Casimir bounds for Mn₁₁ as a polyhedron of 3 triangles, 1 quadrilateral, 3 pentagons and 1 hexagon

Sites 1, 2, 3, 6, 9 are Mn³⁺ (s = 2); sites 4, 5, 7, 8, 10, 11 are Mn²⁺ (s = 5/2). H = Σ J Sᵢ·Sⱼ over 17 bonds (model values, cm⁻¹):
J = 12 on 1–2, 1–3, 2–3
J = 4 on 1–7, 2–8, 3–4, 3–11, 4–5, 4–6, 5–6, 5–10, 6–7, 7–8, 8–9, 9–10, 9–11, 10–11
Bound E₀, the lowest of its 1.5×10⁸ energies, by splitting H into solvable pieces.

Bounds, including those in the coupled state's steps, are rounded outwards (lower ones down, upper ones up). Gaps, the slack and its shares come from the printed numbers.

If H is a sum of pieces, E₀ is at least the sum of their lowest eigenvalues. S(A) sums the spins on the sites A, so S(A)² = Σ s(s+1) + 2Σ Sᵢ·Sⱼ. Two such spins of sizes a and b, coupled to c (written a ⊗ b → c), have S(A)·S(B) = [c(c+1) − a(a+1) − b(b+1)]/2. Images are under (1 2)(4 11)(5 10)(6 9)(7 8).

Minimizing each bond, E₀ ≥ −3×12×2×(2 + 1) − 10×4×2×(5/2 + 1) − 4×4×(5/2)×(5/2 + 1) = −636. That would need S₃·S(1,2,4,11) = −2×6 − 2×7 = −26, below its minimum −20.

A star is a site with some of its neighbours. A linear program shares the couplings among stars:
  4 S₃·S(1,2,4,11) ≥ −4×2×(9 + 1) = −80
  4 S₁·S(2,3,7) ≥ −4×2×(13/2 + 1) = −60; likewise S₂·S(1,3,8)
  2 S₅·S(4,6,10) ≥ −2×(5/2)×(7 + 1) = −40; likewise S₁₀·S(5,9,11)
  2 S₆·S(4,5,7) ≥ −2×2×(15/2 + 1) = −34; likewise S₉·S(8,10,11)
  2 S₁·S(2,3) ≥ −2×2×(4 + 1) = −20; likewise S₂·S(1,3)
  2 S₃·S(1,2) ≥ −2×2×(4 + 1) = −20
  2 S₄·S(5,6) ≥ −2×(5/2)×(9/2 + 1) = −27.5; likewise S₁₁·S(9,10)
  2 S₇·S(6,8) ≥ −2×(5/2)×(9/2 + 1) = −27.5; likewise S₈·S(7,9)
Pairs in several pieces get their full J: 2×4 + 2×2 = 12 on 1–2, 1–3; 2×2 = 4 on 4–5, 4–6, 5–6, 5–10, 6–7, 7–8 (and pairs equivalent by symmetry). So E₀ ≥ −80 − 2×60 − 2×40 − 2×34 − 2×20 − 20 − 2×27.5 − 2×27.5 = −518. No weights do better: ⟨Sᵢ·Sⱼ⟩ = −5 on 1–2, 1–3, 1–7, 2–3, 2–8, 3–4, 3–11, 5–6, 6–7, 8–9, 9–10; −6.75 on 4–5, 10–11; −7 on 4–6, 9–11; −8.25 on 5–10; −8.75 on 7–8 obeys all such inequalities at this energy. But it makes S(4,5,6)² = 23.5 + 2×(−6.75 − 7 − 5) = −14, below its minimum 0.

Adding triangles:
  2 S₇·S(1,6,8) ≥ −2×(5/2)×(13/2 + 1) = −37.5; likewise S₈·S(2,7,9)
  6 S(1,2,3)² ≥ 0
  4 S₃·S(4,11) ≥ −4×2×(5 + 1) = −48
  2 S(4,5,6)² ≥ 0; likewise S(9,10,11)²
  2 S₇·S(1,6) ≥ −2×(5/2)×(4 + 1) = −25; likewise S₈·S(2,9)
  4 S₅·S₁₀ ≥ −4×(5/2)×(5/2 + 1) = −35
Pairs in several pieces get their full J: 2×2 = 4 on 1–7, 6–7, 7–8 (and pairs equivalent by symmetry). Subtract the squares' s(s+1) terms, 8×8.75 + 22×6 = 202. So E₀ ≥ −2×37.5 − 48 − 2×25 − 35 − 202 = −410. Bicliques such as S(1,8)·S(2,7) gain nothing.

Any state's mean energy bounds E₀ from above. A collinear state with 2, 3, 5, 7, 9 down frustrates 2–3, 4–6, 10–11 and gives −2×48 − 3×25 − 9×20 + 20 + 25 + 48 = −258. In a coupled state Sᵢ acts as gᵢS(A) (projection theorem), with g = 1 at first. Joining A to B adds the energy K times the product S(A)·S(B), where K = Σ J gᵢgⱼ over the bonds between them:
  Align S(2,7) to 9/2: g = 4/9 for s = 2 and 5/9 for s = 5/2.
  Align S(4,11) to 5: g = 1/2.
  Align S(5,9) to 9/2: g = 4/9 for s = 2 and 5/9 for s = 5/2.
  Align S(6,8,10) to 7: g = 2/7 for s = 2 and 5/14 for s = 5/2.
  S₃ with S(4,11), 2 ⊗ 5 → 3: product (12 − 6 − 30)/2 = −12, K = 2×4×(1/2) = 4, energy −48; g scales by (6 − 12)/12 = −1/2 and 3/2.
  S₁ with S(2,7), 2 ⊗ 9/2 → 5/2: product (8.75 − 6 − 24.75)/2 = −11, K = 12×(4/9) + 4×(5/9) = 68/9, energy −748/9; g scales by (6 − 11)/8.75 = −4/7 and 11/7.
  S(1,2,7) with S(6,8,10), 5/2 ⊗ 7 → 9/2: product (24.75 − 8.75 − 56)/2 = −20, K = 4×(5/14)×(44/63) + 4×(2/7)×(55/63) + 4×(5/14)×(55/63) = 1430/441, energy < −64.85; g scales by (8.75 − 20)/24.75 = −5/11 and 16/11.
  S(1,2,6,7,8,10) with S(5,9), 9/2 ⊗ 9/2 → 3: product (12 − 24.75 − 24.75)/2 = −18.75, K = 4×(32/77)×(5/9) + 2×4×(4/9)×(40/77) + 4×(40/77)×(5/9) = 2720/693, energy < −73.59; g scales by 1/2 and 1/2.
  S(1,2,5…10) with S(3,4,11), 3 ⊗ 3 → 0: product (0 − 12 − 12)/2 = −12, K = 12×(−1/2)×(10/77) + 12×(−1/2)×(−10/63) + 4×(5/18)×(3/4) + 4×(16/77)×(3/4) + 4×(2/9)×(3/4) + 4×(20/77)×(3/4) = 203/66, energy −406/11.
So E₀ ≤ −48 − 748/9 − 64.85 − 73.59 − 406/11 < −306.46, with S = 0.

method | certified E₀ | relative gap to −342.79
17 bonds | ≥ −636.00 | 86%
+ 51 stars | ≥ −518.00 | 51%
+ 3 triangles | ≥ −410.00 | 20%
+ 1 biclique | ≥ −410.00 | 20%
+ mixtures of S(A)², S(B)², S(A)·S(B) on pairs, ≤ 6 connected sites, stars or bicliques (0.3 s) | ≥ −378.83 | 11%
SDP, ⟨O†O⟩ ≥ 0 for O linear in the spins (30 moments, <0.1 s) | ≥ −423.92 | 24%
SDP, O quadratic (820 moments, 0.6 s) | ≥ −350.85 | 2.4%
collinear | ≤ −258.00 | 25%
coupled | ≤ −306.46 | 11%
matrix-product state (80 multiplets kept, S = 1, 4 s) | ≤ −342.79 | 0

Uncertified ⟨Sᵢ·Sⱼ⟩, averaged over images, in the matrix-product state (coupled state in brackets): −3.68 (−4.89) on 1–2, −1.94 (−0.09) on 1–3, −5.05 (−5.55) on 1–7, −5.03 (−6.00) on 3–4, −3.93 (−2.42) on 4–5, −1.90 (−1.94) on 4–6, −3.90 (−4.33) on 5–6, −6.14 (−5.41) on 5–10, −5.10 (−4.66) on 6–7, −7.07 (−6.24) on 7–8. The last split's slack, −342.79 + 410 = 67.21, divides among its pieces by how far their means in that state (from unrounded correlations) exceed their minima:
piece | mean | minimum | share with images
6 S(1,2,3)² | 17.3 | 0 | 26%
2 S(4,5,6)² | 8.1 | 0 | 24%
4 S₅·S₁₀ | −24.5 | −35 | 16%
2 S₇·S(1,6) | −20.3 | −25 | 14%
4 S₃·S(4,11) | −40.2 | −48 | 12%
2 S₇·S(1,6,8) | −34.4 | −37.5 | 9%
Rounding makes the shares total 101%.